A one-dimensional cluster A₃B₂ with contact forces

The real line holds three bosons A of mass 3 and two bosons B of mass 4. H = Σpᵢ²/2mᵢ + Σgᵢⱼδ(xᵢ − xⱼ) over ten pairs (ħ = 1), where g(AA) = −3, g(AB) = −1 and g(BB) = −1. Is A₃B₂ stable, and where is the bottom E of its spectrum?

Decimal bounds, including those on the margin of stability, are rounded outwards (lower ones down, upper ones up). Percentages come from the printed bounds.

A pair of reduced mass μ has the cusp exp(−κ|x|), with κ = −μg: κ(AA) = 3 × 3/2 = 9/2, κ(AB) = 1 × 12/7 = 12/7 and κ(BB) = 1 × 2 = 2. So A₂ is bound at −½ × 9/2 × 3 = −27/4, AB is bound at −½ × 12/7 × 1 = −6/7 and B₂ is bound at −½ × 2 × 1 = −1.

Hall–Post: the internal kinetic energy is the sum of the pairs' relative ones with weights (mᵢ + mⱼ)/17, and each weight divides that pair's energy. That gives E ≥ −3 × (27/4)/(6/17) − 6 × (6/7)/(7/17) − 1/(8/17) = −7055/98 ≥ −71.9898.

Barta: E is at least the least Hψ/ψ of any positive ψ. The product ψ of the ten cusps cancels every δ, and decays in each gap at the rate a = Σκ of the pairs spanning it. With vᵢ = −∂ᵢ ln ψ/mᵢ, the six orderings up to reflection have
ordering | a | v | Hψ/ψ = −Σ½mv² | probability
AAABB | 87/7, 111/7, 72/7, 50/7 | −29/7, −8/7, 13/7, 11/14, 25/14 | −2523/98 − 96/49 − 507/98 − 121/98 − 625/98 = −1984/49 | 0.2982
AABAB | 87/7, 111/7, 113/7, 50/7 | −29/7, −8/7, −1/14, 3, 25/14 | −2523/98 − 96/49 − 1/98 − 27/2 − 625/98 = −2332/49 | 0.1900
AABBA | 87/7, 111/7, 113/7, 87/7 | −29/7, −8/7, −1/14, 13/14, 29/7 | −2523/98 − 96/49 − 1/98 − 169/98 − 2523/98 = −2704/49 | 0.1092
ABAAB | 87/7, 113/7, 113/7, 50/7 | −29/7, −13/14, 0, 3, 25/14 | −2523/98 − 169/98 − 27/2 − 625/98 = −2320/49 | 0.1866
ABABA | 87/7, 113/7, 113/7, 87/7 | −29/7, −13/14, 0, 13/14, 29/7 | −2523/98 − 169/98 − 169/98 − 2523/98 = −2692/49 | 0.0536
BAAAB | 50/7, 113/7, 113/7, 50/7 | −25/14, −3, 0, 3, 25/14 | −625/98 − 27/2 − 27/2 − 625/98 = −1948/49 | 0.1624
The least value, in AABBA, proves E ≥ −2704/49 ≥ −55.1837. The probabilities go as 1/Πa, halved for ABABA and BAAAB with no separate mirror image, and averaging with their unrounded values gives E ≤ −45.3789.

The v need not be a gradient. Squaring ∂ᵢ + mᵢvᵢ proves E ≥ −max Σ½mv² whenever the separation speeds of two neighbours, before and after their exchange, add up to at least −2g: 6 for AA, 2 for AB and 2 for BB. The optimum rounds to this, with v reversed and negated in mirror images.
ordering | v | Σ½mv²
AAABB | −4.37, −1.37, 1.63, 1.04, 2.04 | 45.93245
AABAB | −4.13, −1.13, −0.01, 2.58, 2.04 | 45.8087
AABBA | −3.96, −0.96, 0.01, 1.01, 3.55 | 45.84895
ABAAB | −3.92, −1.09, −0.21, 2.79, 2.1 | 45.9881
ABABA | −3.72, −1.03, 0, 1.03, 3.72 | 45.7588
BAAAB | −2.17, −3, 0, 3, 2.17 | 45.8356
In AAABB, for instance, AA has 2 × 3 = 6, AB has −0.59 + 2.59 = 2 with AABAB and BB has 2 × 1 = 2. Hence E ≥ −45.9881.

For an upper bound, let the rate in a gap depend freely on the two groups that it separates: a = 12.2 for A–A₂B₂, 8.1 for B–A₃B, 16.1 for A₂–AB₂, 16.4 for AB–A₂B and 11.7 for B₂–A₃.
ordering | probability | v | Σ½mv² | contacts Σga
AAABB | 0.2742 | −61/15, −1.3, 22/15, 0.9, 2.025 | 40.39 | −36.6 − 48.3 − 11.7 − 8.1 = −104.7
AABAB | 0.1956 | −61/15, −1.3, −0.075, 83/30, 2.025 | 47.04 | −36.6 − 16.1 − 16.4 − 8.1 = −77.2
AABBA | 0.1299 | −61/15, −1.3, −0.075, 1.05, 61/15 | 54.36 | −36.6 − 16.1 − 16.4 − 12.2 = −81.3
ABAAB | 0.1920 | −61/15, −1.05, 0, 83/30, 2.025 | 46.69 | −12.2 − 16.4 − 49.2 − 8.1 = −85.9
ABABA | 0.0637 | −61/15, −1.05, 0, 1.05, 61/15 | 54.02 | −12.2 − 16.4 − 16.4 − 12.2 = −57.2
BAAAB | 0.1446 | −2.025, −83/30, 0, 83/30, 2.025 | 39.37 | −8.1 − 49.2 − 49.2 − 8.1 = −114.6
The unrounded entries give E ≤ −45.6399, and sums of 3, 8 and 24 such functions, with identical particles told apart and then symmetrized, give −45.6967, −45.7395 and −45.7487 (6.9 s).

Against E ≤ −45.7487, relative gaps are 57% for Hall–Post, 21% for Barta and 0.29% for the unrounded v, whose bound is −45.8809 (20 ms). Uncertified, the optimum's multipliers (and the trial state) give probability 0.255 (0.265) to AAABB, 0.197 (0.195) to AABAB and 0.194 (0.193) to ABAAB, the trial state's three likeliest orderings, while ⟨δ⟩ is 6.61 (6.59) for AA, 4.66 (4.64) for AB and 4.29 (4.34) for BB.

The same bound on the fragments gives thresholds of at least −34.4358 for B + A₃B, −28 for B₂ + A₃, at least −16.3576 for A + A₂B₂, at least −10.9406 for AB + A₂B and at least −10.3676 for A₂ + AB₂. So A₃B₂ is stable, by at least 11.3129, or about 25% of |E|.